The equation of state of the Hubbard model on the dimerized chain

Spin-½ electrons move on an infinite one-dimensional lattice with sites A and B in each cell. Each cell's bonds, with the far end's cell offset in brackets, are of two types:
  α (strong): A–B, with t = 1
  β (weak): B–A(1), with t = 0.5
Each site has two bonds.

  H = −Σ_bonds t T_ij + Σ_sites U d_i,

with T_ij = Σ_σ (c†_iσ c_jσ + h.c.), n_i = n_i↑ + n_i↓ and d_i = n_i↑ n_i↓. Here U = 2. Let e(n) be the ground-state energy per site at n electrons per site. What do bounds on it prove about the chemical potential, the charge gap at n = 1 and phase separation?

Bounds are rounded outwards (lower ones down, upper ones up), and the lines' intercepts down; a tiny safety margin can shift even round values. Percentages come from the printed numbers.

Lower bounds come from Anderson's argument. In a symmetry-averaged state equivalent terms have equal means, so one cell of H − μ Σ n_i has the same mean as any cluster operator h with the same total coefficient for each type of term. That mean is at least the lowest level of h over all particle numbers. All sites are equivalent. The coefficients are optimized on the sites A0 B0 A1 B1, and then on A0 B0 A1 B1 A2 B2 A3 B3, there with T_ij and S_i·S_j allowed on further pairs (S_i the spin at i), in 7 s a point. Sites are named by position, so B1 is site B of cell 1. Upper bounds are from matrix-product states of bond dimension up to 56. The gap between the two is given relative to the energy that the upper bound gains over uncorrelated sites, filled at random so as to minimize just the on-site terms.

At n = 1, with sites numbered from 1 as listed, the coefficients on four sites, at μ = 0.31, round to
  h = −(T_12 + T_34)/2 − 0.5 T_23 + 0.71(d_1 + d_4)/2 + 3.29(d_2 + d_3)/2 + 0.34(n_1 + n_4)/2 − 0.96(n_2 + n_3)/2.
With 0, 1, 2, … electrons the lowest levels are about 0.00, −1.17, −1.94, −2.039, −2.042, −1.35, −0.56, 0.91, 2.76. The proved minimum gives e ≥ [−2.0421 + 0.31 × 2]/2 ≥ −0.7111.

The table's other lower bounds, including all those on 8 sites, come from separate certificates that are not shown. Unless stated otherwise, what follows uses the better lower bound in each row. Each certificate holds at every density, as a line of slope μ below e(n).
n | lower bound, 4 sites | lower bound, 8 sites | upper bound | uncorrelated sites | gap | the better bound's line
1/6 | −0.2501 | −0.2458 | −0.2423 | 0 | 1.4% | −0.0142 − 1.39n
1/4 | −0.3751 | −0.3603 | −0.3517 | 0 | 2.4% | −0.0426 − 1.271n
1/2 | −0.6680 | −0.6190 | −0.6051 | 0 | 2.3% | −0.271 − 0.696n
3/4 | −0.7510 | −0.7197 | −0.7026 | 0 | 2.4% | −0.68 − 0.053n
1 | −0.7111 | −0.6702 | −0.6680 | 0 | 0.33% | −1.6742 + 1.004n
7/6 | −0.4096 | −0.3789 | −0.3691 | 0.3333 | 1.4% | −2.5524 + 1.863n
5/4 | −0.2510 | −0.2197 | −0.2026 | 0.5000 | 2.4% | −2.7985 + 2.063n
Exactly, e(0) = 0 and e(2) = 2.

Since e is convex, its slopes on either side of n lie between those of any chords to a lower and a higher density. The best chords give:
  n = 1/6: μ ≥ (−0.2458 − 0)/(1/6) ≥ −1.48 and μ ≤ (−0.3517 + 0.2458)/(1/12) ≤ −1.27
  n = 1/4: μ ≥ (−0.3603 + 0.2423)/(1/12) ≥ −1.42 and μ ≤ (−0.6051 + 0.3603)/0.25 ≤ −0.97
  n = 1/2: μ ≥ (−0.6190 + 0.3517)/0.25 ≥ −1.07 and μ ≤ (−0.7026 + 0.6190)/0.25 ≤ −0.33
  n = 3/4: μ ≥ (−0.7197 + 0.6051)/0.25 ≥ −0.46 and μ ≤ (−0.6680 + 0.7197)/0.25 ≤ 0.21
  n = 1: μ ≥ (−0.6702 + 0.7026)/0.25 ≥ 0.12 and μ ≤ (−0.3691 + 0.6702)/(1/6) ≤ 1.81
  n = 7/6: μ ≥ (−0.3789 + 0.6680)/(1/6) ≥ 1.73 and μ ≤ (−0.2026 + 0.3789)/(1/12) ≤ 2.12
  n = 5/4: μ ≥ (−0.2197 + 0.6680)/0.25 ≥ 1.79 and μ ≤ (2 + 0.2197)/0.75 ≤ 2.96
The charge gap at n = 1, the jump of the slope, is at most 1.81 − 0.12 = 1.69. Chords cannot show that it is positive.

If two densities coexist, e is linear between them. That rules out these pairs, and any that enclose them:
  0 and 1/4: mixed with weights 1/3 and 2/3, they have energy at least −0.2402, but e(1/6) ≤ −0.2423;
  1/6 and 1/2: mixed with weights 3/4 and 1/4, they have energy at least −0.3391, but e(1/4) ≤ −0.3517;
  1/4 and 3/4: mixed with weights 1/2 and 1/2, they have energy at least −0.5400, but e(1/2) ≤ −0.6051;
  1/2 and 1: mixed with weights 1/2 and 1/2, they have energy at least −0.6446, but e(3/4) ≤ −0.7026;
  3/4 and 7/6: mixed with weights 2/5 and 3/5, they have energy at least −0.5153, but e(1) ≤ −0.6680;
  7/6 and 2: mixed with weights 9/10 and 1/10, they have energy at least −0.1411, but e(5/4) ≤ −0.2026.

At a given μ the density minimizes e − μn. A line a + sn and a trial value Φ of e − μn then require a + (s − μ)n ≤ Φ.
  At μ = −0.7 the state with n = 1/2 reaches −0.2551, so n ≥ (−0.2551 + 0.0426)/(−1.271 + 0.7) ≥ 0.37 and n ≤ (−0.2551 + 0.6800)/(−0.053 + 0.7) ≤ 0.66.
  At μ = 0 the state with n = 3/4 reaches −0.7026, so n ≥ (−0.7026 + 0.2710)/(−0.696) ≥ 0.62 and n ≤ (−0.7026 + 1.6742)/1.004 ≤ 0.97.
  At μ = 0.7 the state with n = 1 reaches −1.3680, so n ≥ (−1.3680 + 0.6800)/(−0.053 − 0.7) ≥ 0.91 and n ≤ (−1.3680 + 1.6742)/(1.004 − 0.7) ≤ 1.01.
  At μ = 1.4 the state with n = 1 reaches −2.0680, so n ≥ (−2.0680 + 1.6742)/(1.004 − 1.4) ≥ 0.99 and n ≤ (−2.0680 + 2.5524)/(1.863 − 1.4) ≤ 1.05.